Cutting 1,3,5-trivinylbenzene into fragments: lower bounds in the Hubbard model

The molecule is C₁₂H₁₂, with the SMILES C=Cc1cc(C=C)cc(C=C)c1. Its 12 carbons, numbered in that order, have one π orbital each, and the 12 bonds are 1–2–…–7, 8–9–10–11, 3–12, 5–8 and 9–12. The Hamiltonian is H = −t Σ hᵢⱼ + U Σ nᵢ↑nᵢ↓, where hᵢⱼ = Σσ (c†ᵢσ cⱼσ + h.c.) hops along a bond. Here t = 1 and U = 4, so energies are in units of t.

We bound E₀, the lowest energy of this finite lattice model with 12 π electrons, using interacting pieces of at most six atoms.

Bounds are rounded outwards (lower ones down, upper ones up). Gaps and percentages come from the printed numbers.

From above, the best determinant found, which breaks spin symmetry with |n↑ − n↓| up to 0.87, gives −5.565 and a Lanczos vector of spin 0 over 853,776 determinants gives E₀ ≤ −7.012, with a hopping energy of −11.9. For a lower bound, put xᵢ = nᵢ − 1 and qᵢ = xᵢ²/2. Since Σxᵢ = 0, the on-site terms equal 4Σqᵢ. If H is cut into pieces, E₀ is at least the sum of their lowest eigenvalues, each taken over all electron numbers N and spins S (Anderson's bound).

Start with the stars (an atom and its neighbours). A piece that lies inside a larger one is dropped. Each term is shared equally among those of the nine pieces that contain it. Like pieces share a row.

piece | how many | N, S | energy ≥
−h₁₂ − (1/2)h₂₃ + 4q₁ + 2q₂ + q₃ | 3 | 3, 1/2 | −1.1619
−(1/2)(h₂₃ + h₃₄ + h₃,₁₂) + 2q₂ + q₃ + (4/3)(q₄ + q₁₂) | 3 | 4, 1 | −1.0426
−(1/2)(h₃₄ + h₄₅) + q₃ + q₅ + (4/3)q₄ | 3 | 3, 1/2 | −0.8558

So E₀ ≥ −3×1.1619 − 3×1.0426 − 3×0.8558 = −9.1809. The pieces' ground states disagree: ⟨h₃₄⟩ is 1.10 in {2, 3, 4, 12} but 1.27 in {3, 4, 5} (the symmetry-averaged trial state has 1.00), and ⟨q₃⟩ is 0.045 in {1, 2, 3} but 0.168 in {2, 3, 4, 12} (the trial state has 0.128). Moving a little of a term to the piece where it contributes the higher energy raises the sum.

The next table tunes the shares, then adds a free-electron piece that spans the whole graph (its minimum is −Σ|one-electron levels|), and then lets overlapping pieces trade terms Sᵢ·Sⱼ, xᵢxⱼ and longer hops that cancel in the sum. A linking piece is a bond that those rings miss, with its neighbours if that makes at most six.

pieces | how many | atoms in each | equal | tuned | free piece | trades | gap/hopping energy | seconds
bonds | 12 | 2 | −15.001 | −14.833 | −11.528 | −11.528 | 38% | 0.1
stars | 9 | 3–4 | −9.181 | −7.958 | −7.958 | −7.864 | 7.2% | 0.3
connected triples | 15 | 3 | −10.155 | −8.916 | −8.838 | −8.784 | 15% | 0.3
hexagons with linking pieces | 4 | 5–6 | −7.883 | −7.620 | −7.620 | −7.409 | 3.3% | 1.6
connected sets of four | 21 | 4 | −9.874 | −7.948 | −7.948 | −7.649 | 5.4% | 0.7
bonds with all their neighbours | 9 | 5 | −9.089 | −7.644 | −7.644 | −7.434 | 3.5% | 0.9

For the hexagons with linking pieces, the three steps remove 30%, 0% and 24% of the equal shares' gap.

Here is a whole certificate on the hexagons with linking pieces, with the shares from the column “trades” rounded. One piece is left with no terms. Copies are images under the symmetries of H. A piece's slack is its mean in the symmetry-averaged trial state less its bound.

piece | copies | N, S | energy ≥ | slack
−(h₁₂ + h₂₃) − 0.6(h₃₄ + h₃,₁₂) + 4(q₁ + q₂) + 3.6q₃ + 0.6(q₄ + q₁₂) − 0.1(x₃x₄ + x₃x₁₂) − 0.4x₄x₁₂ + 0.3(S₃·S₄ + S₃·S₁₂) + 0.7S₄·S₁₂ | 3 | 4, 0 or 6, 0 | −2.066 | 0.091
−0.4(h₃₄ + h₃,₁₂ + h₄₅ + h₅₈ + h₈₉ + h₉,₁₂) + 0.4(q₃ + q₅ + q₉) + 2.8(q₄ + q₈ + q₁₂) + 0.1(x₃x₄ + x₃x₁₂ + x₄x₅ + x₅x₈ + x₈x₉ + x₉x₁₂) + 0.4(x₄x₈ + x₄x₁₂ + x₈x₁₂) − 0.3(S₃·S₄ + S₃·S₁₂ + S₄·S₅ + S₅·S₈ + S₈·S₉ + S₉·S₁₂) − 0.7(S₄·S₈ + S₄·S₁₂ + S₈·S₁₂) | 1 | 6, 0 | −1.243 | 0.156

So E₀ ≥ −3×2.066 − 1.243 = −7.441. The slacks of all copies add up to 0.429, which is this certificate's gap, and 64% of that lies in the piece on {1, 2, 3, 4, 12} and its images. The best entry in the table of all the cuts gives −7.409 ≤ E₀ ≤ −7.012.